A donor with 7 nuclei, in a field

An electron spin 1/2 has H = 70 Sᶻ + Σ A S·I (model values, MHz) with 1 × ³¹P (I = 1/2, A = 24) and 6 × ²⁹Si (I = 1/2, A = 20). Bound the lowest energy E at M = Sᶻ + Σ Iᶻ = −2, 0 and 1.

Bounds are rounded outwards (lower ones down, upper ones up), and the pieces' minima and the coefficients in Hψ/ψ are rounded down. Gains and percentages come from the printed bounds.

A star of bonds has no sign problem, so by Perron–Frobenius each group's total spin K is maximal in the lowest state, K = (1/2, 3). Give each a piece A S·K + βSᶻ − μm, with m = Sᶻ + Kᶻ. These sum to H − μM if Σβ = 70 + μ, and then E ≥ μM + the sum of their minima. Their lower Breit–Rabi levels are −A/4 − μm − ½√(A²(K+½)² + 2Aβm + β²), or AK/2 ± β/2 − μm in the stretched states m = ±(K+½). With μ = 0, β = (39, 31) gives E ≥ −28.897 − 52.332 = −81.229 at every M.

Barta's bound is E ≥ min Hψ/ψ for any ψ > 0, with the off-diagonal elements made negative. View a group as 2K qubits with n up, and take ψ = Π zⁿ. To the diagonal energy, flip-flops add −Σ|A|z(2K − n)/2 with the electron up, and −Σ|A|n/(2z) with it down.

M = −2. The basis state Sᶻ = −1/2, Kᶻ = (1/2, −2) gives E ≤ −(70 + 24×1/2 − 20×2)/2 = −21. With μ = −9.4 the minima are:
  A = 24, β = 5.6, at m = 0: −6 − ½√(24² + 5.6²) ≥ −18.323
  A = 20, β = 55, at m = −5/2: −5 − 23.5 − ½√(70² − 5500 + 55²) ≥ −53.123
So E ≥ −18.323 − 53.123 + 18.8 = −52.646. With z = (1.13, 0.793), Hψ/ψ is at least:
  electron up, Σn = 1: −62.14 + 25.56n₁ + 17.93n₂, least at (0, 1): −44.21
  electron down, Σn = 2: 1 − 22.62n₁ − 22.611n₂, least at (1, 1): −44.231
So E ≥ −44.231 by Barta. Diagonalizing 4 states certifies [−43.7157, −43.7156], with ⟨Kᶻ⟩ ≈ (−0.18, −1.63).

M = 0. The basis state Sᶻ = −1/2, Kᶻ = (1/2, 0) gives E ≤ −(70 + 24×1/2)/2 = −41. With μ = −6 the minima are:
  A = 24, β = 14, at m = 0: −6 − ½√(24² + 14²) ≥ −19.893
  A = 20, β = 50, at m = −1/2: −5 − 3 − ½√(70² − 1000 + 50²) ≥ −48.000
So E ≥ −19.893 − 48.000 = −67.893. With z = (2.135, 2.135), Hψ/ψ is at least:
  electron up, Σn = 3: −154.72 + 37.62n₁ + 31.35n₂, least at (0, 3): −60.67
  electron down, Σn = 4: 1 − 17.621n₁ − 14.684n₂, least at (1, 3): −60.673
So E ≥ −60.673 by Barta. Diagonalizing 4 states certifies [−59.2575, −59.2574], with ⟨Kᶻ⟩ ≈ (0.13, 0.19).

M = 1. The basis state Sᶻ = −1/2, Kᶻ = (1/2, 1) gives E ≤ −(70 + 24×1/2 + 20×1)/2 = −51. With μ = −5 the minima are:
  A = 24, β = 19, at m = 0: −6 − ½√(24² + 19²) ≥ −21.306
  A = 20, β = 46, at m = 1/2: −5 + 2.5 − ½√(70² + 920 + 46²) ≥ −47.043
So E ≥ −21.306 − 47.043 − 5 = −73.349. With z = (2.82, 3.58), Hψ/ψ is at least:
  electron up, Σn = 4: −249.64 + 45.84n₁ + 45.8n₂, least at (0, 4): −66.44
  electron down, Σn = 5: 1 − 16.256n₁ − 12.794n₂, least at (1, 4): −66.432
So E ≥ −66.44 by Barta. Diagonalizing 4 states certifies [−65.5332, −65.5331], with ⟨Kᶻ⟩ ≈ (0.26, 1.11).

Each bound's distance from the upper end of E's enclosure, relative to that end's gain below the basis state. The last two bounds optimize a log ψ that is quadratic in the n's:
M | gain | pieces | Barta | quadratic, lower | quadratic, upper
−2 | 22.7156 | 39% | 2.3% | −43.7157 (<0.01%) | −43.7156 (<0.01%)
0 | 18.2574 | 47% | 7.8% | −59.2575 (<0.01%) | −59.2574 (<0.01%)
1 | 14.5331 | 54% | 6.2% | −65.5332 (<0.01%) | −65.5331 (<0.01%)